Testing whether energies add for a well with exponential walls

A particle on the line has H = −d²/dx² + V with V = (1/4)e^(−2x) − 4e^(−x) + e^x + 4e^(2x) (ħ²/2m = 1). E₀ is its lowest energy. Put y = e^(−x) > 0, so that y′ = −y and V = y²/4 − 4y + 1/y + 4/y². Let e₁ and e₂ be the corresponding energies with V replaced by V₁ = y²/8 − 4y and by V₂ = y²/8 + 1/y + 4/y². Prove or refute the claim E₀ ≥ e₁ + e₂.

Bounds are rounded outwards (lower ones down, upper ones up). Percentages and bounds on e₁ + e₂ come from the rounded numbers as printed.

Adding the two Hamiltonians counts the kinetic energy twice, so the claim is not automatic. For real W(x), integrating ‖ψ′ + Wψ‖² by parts gives H = A†A + U, with A = d/dx + W and U = V + W′ − W². As A†A ≥ 0, H ≥ inf U, and a number lies under U if the difference can be written with no negative term.

For V₁. Take ψ = φ = y⁵ e^(−y/3), so that ψ′/φ = y/3 − 5. Averaging over the normalized φ², ⟨yⁿ⁺¹⟩/⟨yⁿ⟩ = 3(n + 10)/2, so ⟨y⟩ = 15 and ⟨y²⟩ = 495/2. Then
  kinetic = ⟨y²/9 − 10y/3 + 25⟩ = 55/2 − 50 + 25 = 5/2
  potential = ⟨y²/8 − 4y⟩ = 495/16 − 60 = −465/16
and e₁ ≤ 5/2 − 465/16 = −425/16 < −26.56.

For V₂. Take ψ = φ = y³ e^(−y), so that ψ′/φ = y − 3. Averaging over the normalized φ², ⟨yⁿ⁺¹⟩/⟨yⁿ⟩ = (n + 6)/2, so ⟨1/y²⟩ = 1/5, ⟨1/y⟩ = 2/5, ⟨y⟩ = 3 and ⟨y²⟩ = 21/2. Then
  kinetic = ⟨y² − 6y + 9⟩ = 21/2 − 18 + 9 = 3/2
  potential = ⟨y²/8 + 1/y + 4/y²⟩ = 21/16 + 2/5 + 4/5 = 201/80
and e₂ ≤ 3/2 + 201/80 = 321/80 < 4.02.

For V. With W = ay, U = (1/4 − a²)y² − (a + 4)y + 1/y + 4/y², and inf U is largest near a = −0.0620. For W = −y/5,
  W′ = y/5 and W² = y²/25
  U = 21y²/100 − 19y/5 + 1/y + 4/y²
  y²(U + 52/3) = 21y⁴/100 − 19y³/5 + 52y²/3 + y + 4 = (21/100)y²(y − 190/21)² + y²/7 + y + 4 ≥ 0
so E₀ ≥ −52/3 > −17.34.

So e₁ + e₂ ≤ −22.54 < −17.34 ≤ E₀, and the claim is true here. Numerically (uncertified) e₁ ≈ −26.593, e₂ ≈ 3.780 and E₀ ≈ −11.958, so the sum is off by 281% of the zero-point energy (3.86).